Laser alignment of 4-methylenecyclopentene at 10 GW/cm²

Treat 4-methylenecyclopentene (SMILES C=C1CC=CC1) as a rigid rotor with polarizabilities 12.47, 11.27 and 7.38 Å³ along its principal axes of inertia a, b and c (B3LYP/def2-SVPD), in a linearly polarized, nonresonant laser. With no angular momentum about the polarization, a state is a function of the polarization's direction n = (x, y, z) in that frame. In GHz, with L = −i n×∇ on the unit sphere, rounded rotational constants, a coupling of 0.3163 per Å³·GW/cm² and an isotropic shift dropped,

H = 7.19 L_x² + 3.48 L_y² + 2.42 L_z² − 16.1x² − 12.3y².

Ignoring nuclear spin, bound the ground level E, the distance δ to the lowest level that is odd under n → −n, and the alignment ⟨x²⟩. All claims are about this model, not about experiment.

Bounds, including derived ones, are rounded outwards (lower ones down, upper ones up). Percentages come from the printed numbers.

Write X = x², Y = y² and Z = z², so that X + Y + Z = 1. Since ‖(iL_x − w·yz)ψ‖² ≥ 0, L_x² ≥ w(Z − Y) − w²YZ for any real w, and cyclically for the other axes. The choices w = (−0.52, 1.27, −0.75) give

7.19 L_x² ≥ −3.7388(Z − Y) − 1.944176YZ,
3.48 L_y² ≥ 4.4196(X − Z) − 5.612892ZX,
2.42 L_z² ≥ −1.815(Y − X) − 1.36125XY,

so H ≥ U ≈ −9.8654X − 10.3762Y − 8.1584Z − 1.9442YZ − 5.6129ZX − 1.3613XY. A quadratic on a triangle is lowest at a corner, or at a stationary point of an edge or of the inside. The corners give −9.8654, −10.3762 and −8.1584, and the stationary points −10.5449 at (0.652, 0, 0.348), −10.5090 at (0.312, 0.688, 0) and −10.5608 at (0.508, 0.26, 0.231). Hence E ≥ −10.561, where the potential alone gives −16.1.

The table shows what each square is worth, with the other w's optimized again. If the w's add to zero, U is the local energy of the exponential of a quadratic form, as in Barta's method. Slack is the distance to the best upper bound below, −10.1741345, relative to the zero-point energy 5.93.

choice | bound | slack
all three free | −10.561 | 6.5%
sum zero: (−0.52, 1.27, −0.75) | −10.561 | 6.5%
without 7.19 L_x² | −11.56 | 23%
without 3.48 L_y² | −12.00 | 31%
without 2.42 L_z² | −11.22 | 18%

Here the third free parameter gains almost nothing over Barta's form.

From above, a constant has energy −28.4/3, so E ≤ −9.466, too high by 12% of the zero-point energy. To converge, keep the spherical harmonics of one parity up to degree J (Ritz's upper bound), and among the rest replace the potential by −16.1. That lowers H and leaves only degree J + 2 coupled, while higher degrees lie above 2.42(J + 4)(J + 5) − 16.1.

J (even, odd) | E | odd level | δ | time
0, 1 | [−10.46, −9.46] | [−6.55, −6.21] | [2.9, 4.3] | 10 ms
2, 3 | [−10.1747, −10.1691] | [−6.49228, −6.49138] | [3.6768, 3.6834] | 10 ms
4, 5 | [−10.1741408, −10.1741345] | [−6.49221535, −6.49221478] | [3.68191, 3.68193] | 10 ms

This passes the three squares at J = 0. Without the laser δ would be 5.9, so it is now 0.62 of that. E is concave in the coefficient 16.1 of −x², with slope −⟨x²⟩. It is at least −10.08767 at 15.9 and −10.26112 at 16.3, and at most −10.17413 midway. So (−10.08767 + 10.17413)/0.2 ≤ ⟨x²⟩ ≤ (−10.17413 + 10.26112)/0.2, and the a axis of 4-methylenecyclopentene has 0.4323 ≤ ⟨x²⟩ ≤ 0.4350. The last Ritz state has means (0.434, 0.314, 0.252) for (X, Y, Z), uncertified.

Gaps and ratios use the printed bounds unless stated. Intermediate decimals and uncertified values are each rounded from full precision.